Charge transfer with three strictly correlated electrons on 6 sites of a square lattice

A finite lattice model has three electrons, at most one per site. The sites are A (0,0), B (0,1), C (0,2), D (3,0), E (2,1), F (3,1):

  A     D
  B   E F
  C

The Coulomb pair energy 36/r is rounded to w = 36, 25, 18, 16, 12, 11, 10 at squared distances r² = 1, 2, 4, 5, 9, 10, 13. For 0 ≤ x ≤ 0.9 the mean occupations are ρ = A x, B 0.6, C 0.9 − x, D 0.3, E 0.8, F 0.4. A plan is a mixture of configurations (lists of occupied sites) with these means, and V(x) is the least mean repulsion of any plan.

The pair energies are
   B  C  D  E  F
A 36 18 12 16 11
B    36 11 18 12
C       10 16 11
D          25 36
E             36

Lower bounds. For a potential u on the sites, let c be the least of repulsion minus summed u over the 20 configurations. Averaging over a plan gives V(x) ≥ c + Σ u_i ρ_i(x), a line of slope u_A − u_C. Each u below is optimal at the stated x, and a configuration that attains c is in brackets.
1. At x = 0, u = (0, 20, 17, 1, 24, 13) has c = 50 − 41 = 9 (ACE) and Σuρ = 52 − 17x, so V ≥ 61 − 17x.
2. At x = 0.9, u = (19, 20, 0, 3, 24, 13) has c = 70 − 63 = 7 (ABE) and Σuρ = 37.3 + 19x, so V ≥ 44.3 + 19x.
3. Lines 1 and 2 cross at x ≈ 0.46, where u = (15, 34, 15, 0, 22, 12) has c = 59 − 61 = −2 (ABF) and Σuρ = 56.3, so V ≥ 54.3.
4. Lines 1 and 3 cross at x ≈ 0.39, where u = (0, 19, 16, 1, 23, 13) has c = 50 − 39 = 11 (ACE) and Σuρ = 49.7 − 16x, so V ≥ 60.7 − 16x.
5. Lines 2 and 3 cross at x ≈ 0.53, where u = (16, 19, 0, 1, 23, 13) has c = 59 − 48 = 11 (ABF) and Σuρ = 35.3 + 16x, so V ≥ 46.3 + 16x.
6. Lines 2 and 5 cross at x ≈ 0.67, where u = (17, 20, 0, 1, 24, 13) has c = 70 − 61 = 9 (ABE) and Σuρ = 36.7 + 17x, so V ≥ 45.7 + 17x.

Upper bounds. At both ends, and wherever the highest line changes, a plan attains it:
x = 0: 0.3 BCE + 0.3 CDE + 0.2 BCF + 0.1 BEF + 0.1 CEF costs 0.3·70 + 0.3·51 + 0.2·59 + 0.1·66 + 0.1·63 = 61.
Lines 1 and 4, x = 0.3: 0.3 ACE + 0.2 BCF + 0.2 BDE + 0.2 BEF + 0.1 CDE costs 0.3·50 + 0.2·59 + 0.2·54 + 0.2·66 + 0.1·51 = 55.9.
Lines 4 and 3, x = 6.4/16 = 0.4: 0.3 ACE + 0.3 BDE + 0.2 BEF + 0.1 ACF + 0.1 BCF costs 0.3·50 + 0.3·54 + 0.2·66 + 0.1·40 + 0.1·59 = 54.3.
Lines 3 and 5, x = 8/16 = 0.5: 0.3 ACE + 0.3 BDE + 0.2 BEF + 0.1 ABF + 0.1 ACF costs 0.3·50 + 0.3·54 + 0.2·66 + 0.1·59 + 0.1·40 = 54.3.
Lines 5 and 6, x = 0.6: 0.3 ACE + 0.3 BDE + 0.2 ABF + 0.1 AEF + 0.1 BEF costs 0.3·50 + 0.3·54 + 0.2·59 + 0.1·63 + 0.1·66 = 55.9.
Lines 6 and 2, x = 1.4/2 = 0.7: 0.3 BDE + 0.2 ABF + 0.2 ACE + 0.2 AEF + 0.1 ABE costs 0.3·54 + 0.2·59 + 0.2·50 + 0.2·63 + 0.1·70 = 57.6.
x = 0.9: 0.3 ABE + 0.2 ABF + 0.2 ADE + 0.2 AEF + 0.1 BDE costs 0.3·70 + 0.2·59 + 0.2·53 + 0.2·63 + 0.1·54 = 61.4.
Mixing neighbouring plans attains it in between, so V is exact throughout. Its greatest sag below its end-to-end chord is 6.92, and relative to that the largest gap was 17% with 2 lines, 6.1% with 3 or 4 and 0.96% with 5.

At a kink two potentials are optimal, so their difference stops a combination of counts n from fluctuating:
x | slope | in every optimal plan
0.3 | −17 → −16 | n(ADF) = 1
0.4 | −16 → 0 | n(AB) = 1
0.5 | 0 → 16 | n(BC) = 1
0.6 | 16 → 17 | n(ABE) = 2
0.7 | 17 → 19 | n(AD) = 1
For any bias b between −16 and 0, V(x) − bx is least at x = 0.4.